Weighted clusters for the spin-1/2 J–Q model on the J₁–J₂ pyrochlore lattice, J = (1, 0.5), Q = 0.5

Spins 1/2 sit on the infinite J₁–J₂ pyrochlore lattice. Its 3D cell has four sites (A1 to A4), and A2(0,0,1) is A2 shifted by (0,0,1) cells. Each cell's 36 bonds form two symmetry classes:
class 1, J₁ = 1: A1–A2, A1–A2(0,0,1), A1–A3, A1–A3(1,0,0), A1–A4, A1–A4(0,1,0), A2–A3(1,0,0), A2–A3(0,0,−1), A2–A4(0,1,0), A2–A4(0,0,−1), A3–A4, A3–A4(−1,1,0) (first neighbours, making a connected net)
class 2, J₂ = 0.5: A1–A2(−1,0,0), A1–A2(0,−1,0), A1–A2(1,0,1), A1–A2(0,1,1), A1–A3(0,1,0), A1–A3(0,0,−1), A1–A3(1,−1,0), A1–A3(1,0,1), A1–A4(1,0,0), A1–A4(0,0,−1), A1–A4(−1,1,0), A1–A4(0,1,1), A2–A3, A2–A3(0,1,0), A2–A3(1,0,−1), A2–A3(1,−1,−1), A2–A4, A2–A4(1,0,0), A2–A4(0,1,−1), A2–A4(−1,1,−1), A3–A4(−1,0,0), A3–A4(0,1,0), A3–A4(−1,0,−1), A3–A4(0,1,1) (second neighbours, making a connected net)
H = Σ J Sᵢ·Sⱼ − Q Σ R counts each bond once, with Q = 0.5 and ħ = 1. Each cell has a term R on the rings A1–A2–A3(1,0,0)–A4(0,1,0), A1–A2–A4(0,1,0)–A3(1,0,0), A1–A2(0,0,1)–A3–A4, A1–A2(0,0,1)–A4–A3, A1–A3–A2(0,0,1)–A4 and A1–A3(1,0,0)–A2–A4(0,1,0). On a ring 1–2–3–4, R = Π₁₂Π₃₄ + Π₁₄Π₂₃, with the singlet projector Πᵢⱼ = 1/4 − Sᵢ·Sⱼ. Bound the ground-state energy per site, e.

Bounds are rounded outwards (lower ones down, upper ones up). Unless stated otherwise, gaps and percentages come from the printed numbers.

Let c₁, c₂ be the means of ⟨S·S⟩ over each class and r that of ⟨R⟩ over the rings. Then e = 3c₁ + 3c₂ − 0.75 r. One bond has S·S = −3/4, 1/4 at total spin 0, 1, with levels −0.75, 0.25 in class 1; −0.375, 0.125 in class 2. R lies between 0 and 3/2. Term by term, e ≥ −(9/2) × 0.75 − 6 × 0.375 = −5.6250.

Any state bounds e from above. These repeat a unit along the given cell vectors, perhaps with commuting or disjoint gates on top, so that interval arithmetic can evaluate them on the infinite lattice.
optimized unit | repeated by | e ≤
four unentangled spins | (1,0,0) (0,1,0) (0,0,1) | −0.75 + 10⁻⁶
one 16-site cluster | (1,1,1) (1,−1,1) (1,−1,−1) | −0.9126
one 16-site cluster joined by three 4-site gates | (1,1,1) (1,−1,1) (1,−1,−1) | −0.9793

For Anderson's cluster bound, spread one cell's total couplings, 12 for c₁, 12 for c₂ and −3 for r, over the matching terms in a cluster, to make an operator W. Averaged over its symmetry copies, ⟨W⟩ = 4e in the ground state, so e ≥ λ/4 for its lowest eigenvalue λ. The weights can be tuned, and other terms added with weights that cancel over equivalent places, since neither changes that average. These are six of 50 clusters tried with tuned weights, each the best trade-off of bound and simplicity in its size range, except V, picked as a weaker contrast:
I, a class-1 tetrahedron with three of its 36 neighbours: A1, A2, A3(1,0,0), A4(0,1,0), A2(0,0,1), A2(1,0,1), A2(0,1,1)
II, A1 with eight of its 18 neighbours: A1, A2, A3, A4, A2(0,0,1), A3(1,0,0), A4(0,1,0), A3(0,0,−1), A4(0,0,−1)
III, a tetrahedron with seven of its 37 neighbours: A1, A2, A3, A4, A2(0,0,1), A3(1,0,0), A4(0,1,0), A2(−1,0,0), A2(0,−1,0), A3(1,−1,0), A4(−1,1,0)
IV, a class-1 triangle with ten of its 31 neighbours: A1, A2, A4(0,1,0), A3(1,0,0), A1(1,0,0), A4(1,0,0), A2(1,0,1), A4, A1(0,1,0), A1(0,0,−1), A2(0,0,1), A4(0,0,−1), A2(0,1,1)
V, A1 with six of its 18 neighbours and six further sites: A1, A2, A3, A4, A2(0,0,1), A3(1,0,0), A4(0,1,0), A1(1,0,0), A1(−1,0,0), A1(0,1,0), A1(0,−1,0), A1(0,0,1), A1(0,0,−1)
VI, a class-1 tetrahedron with twelve of its 36 neighbours: A1, A2, A3(1,0,0), A4(0,1,0), A3, A4, A1(1,0,0), A1(0,1,0), A1(0,0,−1), A2(0,0,1), A3(0,1,0), A3(0,0,−1), A4(1,0,0), A4(0,0,−1), A2(1,0,1), A2(0,1,1)

The table has certified lower bounds on e, with the number of free weights in brackets. The gap is from a row's best bound to the best trial state's energy, relative to 0.8856, that state's depth below the infinite-temperature energy −0.09375.
cluster | sites | bonds by class | equal weights | tuned weights | added pair terms | added four-site terms | gap | seconds
I | 7 | 9+6 | −1.6776 | −1.4337 (2) | none free | none free | 51% | <0.1
II | 9 | 15+10 | −1.4595 | −1.3142 (14) | −1.3114 (16) | −1.2411 (107) | 30% | 0.9
III | 11 | 18+14 | −1.4498 | −1.2190 (17) | −1.2159 (25) | not run | 27% | 0.6
IV | 13 | 21+18 | −1.4257 | −1.1707 (8) | −1.1671 (11) | not run | 21% | 2
V | 13 | 18+18 | −1.2971 | −1.2925 (3) | −1.2887 (4) | −1.2448 (14) | 30% | 1
VI | 16 | 30+24 | −1.3362 | −1.1364 (3) | none free | not run | 18% | 20
On VI, tuned weights close 56% of the gap from −1.3362 and added pair terms none. The 11 sites of III beat the 13 of V by 0.0289.

Number the sites of IV from 1 to 13. Each row's terms share its weight evenly.
for | terms | equal weight | mean in a ground state of that W | tuned weight
c₁ | 1–2, 1–3, 2–3 | 12/7 | −0.190 | 1.33
c₁ | 1–4, 2–4, 3–4 | 12/7 | −0.100 | 5.6
c₁ | 1–8, 1–11, 2–10, 2–12, 3–9, 3–13 | 24/7 | −0.024 | 3.39
c₁ | 4–5, 4–6, 4–7 | 12/7 | −0.197 | 2.54
c₁ | 5–6, 5–7, 6–7 | 12/7 | −0.240 | −1.56
c₁ | 8–11, 9–13, 10–12 | 12/7 | −0.588 | 0.7
c₂ | 1–6, 1–7, 2–5, 2–6, 3–5, 3–7 | 4 | −0.070 | 2.46
c₂ | 1–12, 1–13, 2–8, 2–9, 3–10, 3–11 | 4 | −0.262 | 2.6
c₂ | 4–8, 4–9, 4–10, 4–11, 4–12, 4–13 | 4 | −0.012 | 6.94
r | 1–2–3–4, 1–2–4–3, 1–4–2–3 | −1.5 | 0.503 | −1.29
r | 5–4–7–6, 5–7–4–6, 5–7–6–4 | −1.5 | 0.823 | −1.71
Equal weights let c₁ be −0.588 on 8–11 but −0.024 on the equivalent 1–8. Tuning gives these two terms the weights 0.23 and 0.57, and both means become −0.143 in a mixture of the tuned W's lowest states. For total Sᶻ = 1/2, 3/2, 5/2, 7/2, 9/2, W's lowest levels are −4.6830, −4.6830, −4.6826, −4.6424, −4.3121, and no other sector goes below the least of them. With these rounded weights, interval Cholesky factorization proves W ≥ −4.6831, so e ≥ −1.1708. The table's −1.1707 comes from a separate certificate, with the weights tuned to seven decimals.

That optimum still tells apart operators that the lattice makes equivalent. Added terms equalize the sets (a) and (b) in turn, each the best of up to four tried, using two of the three further free weights.
set | added terms | mean just before its turn | weight
(a) | S·S on 5–8, 5–11, 6–9, 6–13, 7–10, 7–12 | −0.050 | −0.44
(a) | S·S on 8–10, 8–13, 9–11, 9–12, 10–13, 11–12 | −0.021 | 0.44
(b) | S·S on 5–9, 5–10, 6–8, 6–12, 7–11, 7–13 | 0.213 | −0.89
(b) | S·S on 8–12, 9–10, 11–13 | 0.232 | 0.89
The eleven earlier weights are now 1.45, 5.54, 3.45, 2.41, −1.38, 0.53, 2.52, 2.59, 6.89, −1.23, −1.77. With this rounding, W ≥ −4.6703, so e ≥ −1.1676, a gain of 0.0032. With unrounded weights, the two steps bring 20% and 80% of the gain. The table's −1.1671 comes from a separate certificate, with all eleven free weights tuned to seven decimals.

The best lower bound is the table's entry for VI with tuned weights, whose certificate isn't printed. So −1.1364 ≤ e ≤ −0.9793, which is 0.2293 to 0.3864 below the unentangled state's −0.75.
uncertified mean | optimum of cluster VI | best trial state | difference × coefficient in e
c₁ | −0.1487 | −0.1447 | 0.0120
c₂ | −0.0955 | −0.0583 | 0.1116
r | 0.5383 | 0.4942 | 0.0331
The last column adds up to 0.1567, which differs from cluster VI's gap of 0.1571 owing to rounding.

Retuning cluster IV, without added terms, at other values of Q gives these bounds, beside its uncertified means:
Q | e ≥ | c₁ | c₂ | r
−0.1 | −0.8334 | −0.06 | −0.23 | 0.17
0.1 | −0.9046 | −0.08 | −0.20 | 0.33
0.3 | −1.0221 | −0.12 | −0.16 | 0.45
0.7 | −1.3385 | −0.16 | −0.09 | 0.58
0.9 | −1.5176 | −0.16 | −0.07 | 0.61
1.3 | −1.8918 | −0.17 | −0.05 | 0.63
Used as a trial state at another Q, the original ground state has energy e + (−1.5 r)(Q − 0.5), which can't be below that row's bound. Since e ≤ −0.9793, Q = 1.3 gives r ≤ (−1.8918 + 0.9793)/(−1.2) ≤ 0.761 and Q = −0.1 gives r ≥ (−0.8334 + 0.9793)/0.9 ≥ 0.162.